H₄³⁺ as an irregular cluster: a lower bound from the local energy of a combination of Slater functions

An electron moves around these fixed nuclei, with positions (x, y, z) in bohr:
  1: charge 1 at (−0.4, 0.7, −0.4)
  2: charge 1 at (0.6, −0.6, −0.4)
  3: charge 1 at (0.8, 0.3, 0.5)
  4: charge 1 at (−1, −0.4, 0.3)
E is the ground-state energy. In atomic units, without the constant repulsion between the nuclei, H = −∇²/2 + V, where V is the sum over the nuclei of −(charge)/(distance from the nucleus). Write Δ for ∇².
A variational calculation with many Gaussians gives E ≈ −2.7395 (computed). The task is to prove a lower bound without a basis set.

Terms that are alike share a coefficient, and are written as sums:
  Σ is over all the nuclei
  Σ_D is over nucleus 4
  Σ_K is over the pair (2, 3), 1.3 apart
  Σ_L is over the pair (1, 4), 1.4 apart
  Σ_M is over the pair (1, 3), 1.6 apart
  Σ_N is over the pair (1, 2), 1.6 apart
  Σ_O is over the pair (2, 4), 1.8 apart
  Σ_P is over the pair (3, 4), 1.9 apart
  Σ_T is over the triple (1, 2, 3)
Inside a sum, a, b and d are the electron's distances from the first, second and third nucleus. So |∇a| = 1 and Δa = 2/a, and c = ∇a·∇b is the cosine of the angle between the directions to the two nuclei. Also r² = x² + y² + z².

For a positive function P, which may have cusps but no kink across a surface, the local energy of φ = P is
  W = Hφ/φ = V − ΔP/(2P).
For any state ψ, integration by parts gives ⟨ψ|H − W|ψ⟩ = ∫|∇ψ − ψ∇φ/φ|²/2 ≥ 0, so E ≥ inf W (Barta's inequality). If P is a linear combination of fixed functions, W ≥ a given bound is one linear constraint on the coefficients for each point, so the best bound comes from linear programs, and needs no integrals. Only a few constraints are active. Adding a multiple of f to P changes W at the rate ((V − W)f − Δf/2)/P. The sum of these rates, weighted by the active constraints' Lagrange multipliers, is the rate at which the best bound starts to change, so it gives the coefficient's sign. The exception is an f that outgrows P far away, as a negative coefficient would then make P negative. Limits are for ε → 0⁺. Where W diverges, the constraint is that its leading coefficient is not negative, and the rates are those of that coefficient. The rates use the printed coefficients. Multipliers and optimized values are only computed. The multipliers add up to 1, apart from those where W diverges, and negligible ones are left out. “Proved” means that P > 0 and W ≥ the bound were verified for all configurations by interval arithmetic on boxes, with 1/r as a coordinate far away, and with each pole bounded through its coefficient. Proved bounds are rounded down, and the gaps and their percentages come from the bounds and E as printed.

Far away, W tends to −k²/2 if P falls off as exp(−kr), so the bound can only approach E if k ≤ √(−2E) ≈ 2.34. Start with equal orbitals on all the nuclei, P = Σ(exp(−2.2a)). At a nucleus, W has a pole with coefficient 2.2/P minus the charge. For one nucleus of each kind:
  nucleus 1: P ≈ 1.102, coefficient 0.996
  nucleus 2: P ≈ 1.107, coefficient 0.987
  nucleus 3: P ≈ 1.106, coefficient 0.989
  nucleus 4: P ≈ 1.077, coefficient 1.043
No pole is negative, and E ≥ −4.23 is proved, which leaves a gap of 1.5 to the computed E. W is lowest at (0, 0, 0), 0.90 from nucleus 1, which is constraint (1).

Each new term comes from a scan of simple ones, with exponents and constants sized from the variational calculation. Every candidate in turn is added, with all the coefficients roughly optimized, and is set aside if that fails or makes them very large. One of the rest is picked by how close its bound comes to the computed E, with a penalty for a long formula. The other candidates shown are sampled afterwards, favouring those that gain, but leaving out any that beat it or nearly tie. Pairs of the candidates shown are tried too, though some may be skipped. A pair is kept only if it looks clearly better than those tried that include the term picked and have no tiny coefficient. The search also tries dropping a term that it added earlier. These tries are reported only when they are adopted.

Round 1. About 220 candidates are tried for a term βf, including these:
  f = Σ_L((b² − a²) exp(−4b)), Δf = Σ_L((8a²/b − 24b − 16a² + 16ac + 16b²) exp(−4b)).
  f = exp(−4√(3 + r²)), Δf = (16r²/(3 + r²) + 4r²/((3 + r²)√(3 + r²)) − 12/√(3 + r²)) exp(−4√(3 + r²)).
  f = Σ_M(exp(−2.2a − 1.1b)), Δf = Σ_M((−4.4/a − 2.2/b + 1.21(5 + 4c)) exp(−2.2a − 1.1b)).
  f = Σ_O(b² exp(−2.2a)), Δf = Σ_O((6 − 4.4b²/a + 4.84b² − 8.8bc) exp(−2.2a)). It outgrows P far away, so β ≥ 0.
  f = exp(−2.2√(1 + r²)), Δf = (4.84r²/(1 + r²) + 2.2r²/((1 + r²)√(1 + r²)) − 6.6/√(1 + r²)) exp(−2.2√(1 + r²)).
With all the coefficients optimized again:
  f | rate at (1) | best β | bound
  Σ_L((b² − a²) exp(−4b)) | 0.17 | 0.18 | −4.20
  exp(−4√(3 + r²)) | 0.0076 | 260 | −3.42
  Σ_M(exp(−2.2a − 1.1b)) | 0.15 | 2.2 | −4.15
  Σ_O(b² exp(−2.2a)) | −1.4 | no gain (meaning under about 1% of what is left to gain)
  exp(−2.2√(1 + r²)) | 0.82 | 14 | −3.27
Keep exp(−2.2√(1 + r²)), so that P = Σ(exp(−2.2a)) + β exp(−2.2√(1 + r²)).
With β = 14, E ≥ −3.28 is proved, which leaves a gap of 0.54.
At the optimum, the active constraint is:
  (1) (1, −0.1, 0.1), 0.60 from nucleus 3: multiplier 1

Round 2. About 220 candidates are tried for a term γf, including these:
  f = Σ_N((a + b)² exp(−1.1a − 1.1b)), Δf = Σ_N((4(a + b)/a − 2.2(a + b)²/a + 4(a + b)/b − 2.2(a + b)²/b + 4(1 + c) − 8.8(1 + c)(a + b) + 2.42(1 + c)(a + b)²) exp(−1.1a − 1.1b)). It outgrows P far away, so γ ≥ 0.
  f = Σ_K(exp(−2.2a − 1.1b)), Δf = Σ_K((−4.4/a − 2.2/b + 1.21(5 + 4c)) exp(−2.2a − 1.1b)).
  f = x² exp(−4√(1 + r²)), Δf = (2 + 16r²x²/(1 + r²) + 4r²x²/((1 + r²)√(1 + r²)) − 28x²/√(1 + r²)) exp(−4√(1 + r²)).
  f = Σ_K(ab exp(−1.1a − 1.1b)), Δf = Σ_K((2a/b + 2b/a − 2.2a(2 + c) − 2.2b(2 + c) + 2c + 2.42ab(1 + c)) exp(−1.1a − 1.1b)). It outgrows P far away, so γ ≥ 0.
With all the coefficients optimized again:
  f | rate at (1) | best γ | bound
  Σ_N((a + b)² exp(−1.1a − 1.1b)) | 0.049 | no gain
  Σ_K(exp(−2.2a − 1.1b)) | 0.19 | 0.70 | −3.15
  x² exp(−4√(1 + r²)) | 0.011 | 22 | −3.04
  Σ_K(ab exp(−1.1a − 1.1b)) | 0.020 | no gain
Keep x² exp(−4√(1 + r²)), so that P = Σ(exp(−2.2a)) + β exp(−2.2√(1 + r²)) + γx² exp(−4√(1 + r²)).
With γ = 22 and β = 11, E ≥ −3.05 is proved, which leaves a gap of 0.31.
At the optimum, the active constraints are:
  (1) (0, 0.9, −0.1), 0.54 from nucleus 1: multiplier 0.53
  (2) (1.1, −0.3, 0.1), 0.77 from nucleus 2: multiplier 0.37
  (3) (−0.07, 0.67, −0.25), 0.36 from nucleus 1: multiplier 0.1

Round 3. So far k = 2.2. Try other values in P = Σ(exp(−ka)) + β exp(−k√(1 + r²)) + γx² exp(−4√(1 + r²)), optimizing the coefficients for each:
  k = 1.6: −3.32
  k = 1.8: −3.17
  k = 2: −3.06
  k = 2.2: −3.05
  k = 2.3: −3.14
So k stays at 2.2.

Round 4. About 220 candidates are tried for a term δf, including these:
  f = Σ_N((a + b) exp(−1.1a − 1.1b)), Δf = Σ_N((2/a − 2.2(a + b)/a + 2/b − 2.2(a + b)/b − 4.4(1 + c) + 2.42(1 + c)(a + b)) exp(−1.1a − 1.1b)). It outgrows P far away, so δ ≥ 0.
  f = Σ_M((b² − a²) exp(−4b)), Δf = Σ_M((8a²/b − 24b − 16a² + 16ac + 16b²) exp(−4b)).
  f = Σ_T(exp(−0.74a − 0.74b − 0.74d)).
  f = exp(−2.2√(3 + r²)), Δf = (4.84r²/(3 + r²) + 2.2r²/((3 + r²)√(3 + r²)) − 6.6/√(3 + r²)) exp(−2.2√(3 + r²)).
With all the coefficients optimized again:
  f | rates at (1), (2), (3) | weighted sum | best δ | bound
  Σ_N((a + b) exp(−1.1a − 1.1b)) | 0.094, 0.037, 0.0011 | 0.064 | 0.63 | −3.02
  Σ_M((b² − a²) exp(−4b)) | 0.058, 0.39, 0.022 | 0.18 | 0.070 | −3.03
  Σ_T(exp(−0.74a − 0.74b − 0.74d)) | 0.056, 0.053, 0.075 | 0.057 | 0.95 | −3.01
  exp(−2.2√(3 + r²)) | 0.0024, 0.0018, −0.0068 | 0.0013 | 3.9 | −3.04
Keep Σ_T(exp(−0.74a − 0.74b − 0.74d)), so that P = Σ(exp(−2.2a)) + β exp(−2.2√(1 + r²)) + γx² exp(−4√(1 + r²)) + δ Σ_T(exp(−0.74a − 0.74b − 0.74d)).
With δ = 0.9, γ = 24 and β = 11, E ≥ −3.02 is proved, which leaves a gap of 0.28.
At the optimum, the active constraints are:
  (1) (−1.71, 0.54, −0.22), 1.3 from nuclei 1 and 4: multiplier 0.71
  (2) (0, 1.1, 0), 0.69 from nucleus 1: multiplier 0.15
  (3) (1.6, −0.5, 0.2), 1.2 from nuclei 2 and 3: multiplier 0.09
  (4) (−0.22, 0.55, −0.26), 0.27 from nucleus 1: multiplier 0.05

Round 5. About 220 candidates are tried for a term ηf, including these:
  f = Σ_O(exp(−1.1a − 1.1b)), Δf = Σ_O((−2.2/a − 2.2/b + 2.42(1 + c)) exp(−1.1a − 1.1b)).
  f = exp(−4√(1 + r²)), Δf = (16r²/(1 + r²) + 4r²/((1 + r²)√(1 + r²)) − 12/√(1 + r²)) exp(−4√(1 + r²)).
  f = Σ_O(ab exp(−3a − 3b)), Δf = Σ_O((2a/b + 2b/a − 6a(2 + c) − 6b(2 + c) + 2c + 18ab(1 + c)) exp(−3a − 3b)).
  f = Σ_M(ab exp(−1.1a − 1.1b)), Δf = Σ_M((2a/b + 2b/a − 2.2a(2 + c) − 2.2b(2 + c) + 2c + 2.42ab(1 + c)) exp(−1.1a − 1.1b)). It outgrows P far away, so η ≥ 0.
  f = Σ_P(exp(−2.2a − 1.1b)), Δf = Σ_P((−4.4/a − 2.2/b + 1.21(5 + 4c)) exp(−2.2a − 1.1b)).
  f = Σ_P(ab exp(−1.1a − 1.1b)), Δf = Σ_P((2a/b + 2b/a − 2.2a(2 + c) − 2.2b(2 + c) + 2c + 2.42ab(1 + c)) exp(−1.1a − 1.1b)). It outgrows P far away, so η ≥ 0.
  f = Σ_D(a² exp(−6a)), Δf = Σ_D((6 − 36a + 36a²) exp(−6a)).
With all the coefficients optimized again:
  f | rates at (1), (2), (3), (4) | weighted sum | best η | bound
  Σ_O(exp(−1.1a − 1.1b)) | −0.0091, −0.022, −0.015, −0.081 | −0.015 | no gain
  exp(−4√(1 + r²)) | −0.0032, −0.0047, −0.0034, −0.0037 | −0.0035 | −27 | −2.951
  Σ_O(ab exp(−3a − 3b)) | −0.00077, −0.00046, −0.00068, −0.0015 | −0.00075 | no gain
  Σ_M(ab exp(−1.1a − 1.1b)) | 0.18, 0.085, 0.16, −0.36 | 0.14 | 0.26 | −2.993
  Σ_P(exp(−2.2a − 1.1b)) | −0.0067, −0.017, −0.024, −0.026 | −0.011 | −0.34 | −3.006
  Σ_P(ab exp(−1.1a − 1.1b)) | 0.20, 0.044, 0.14, −0.11 | 0.16 | 0.51 | −2.977
  Σ_D(a² exp(−6a)) | −0.014, −0.00068, −0.000034, −0.0031 | −0.010 | −1.3 | −3.001
Keep exp(−4√(1 + r²)), so that P = Σ(exp(−2.2a)) + β exp(−2.2√(1 + r²)) + γx² exp(−4√(1 + r²)) + δ Σ_T(exp(−0.74a − 0.74b − 0.74d)) + η exp(−4√(1 + r²)).
With η = −27, δ = 2.6, γ = 17 and β = 13, E ≥ −2.96 is proved, which leaves a gap of 0.22.

So far, P = Σ(exp(−2.2a)) + 13 exp(−2.2√(1 + r²)) + 17x² exp(−4√(1 + r²)) + 2.6 Σ_T(exp(−0.74a − 0.74b − 0.74d)) − 27 exp(−4√(1 + r²))
gives E ≥ −2.96. The gap is 8.0% of the binding energy, −E.

The search went further. Those steps are left out, as each gained little or was not proved, but they did lead to a better bound. The best one proved is E ≥ −2.925, which leaves a gap of 0.19, and comes from
  P = Σ(exp(−2.2a)) + 11 exp(−2.2√(1 + r²)) + 2x² exp(−4√(1 + r²)) + 2.5 Σ_T(exp(−0.74a − 0.74b − 0.74d)) − 20 exp(−4√(1 + r²)) + 3x² exp(−2.2√(1 + r²))/(1 + r²).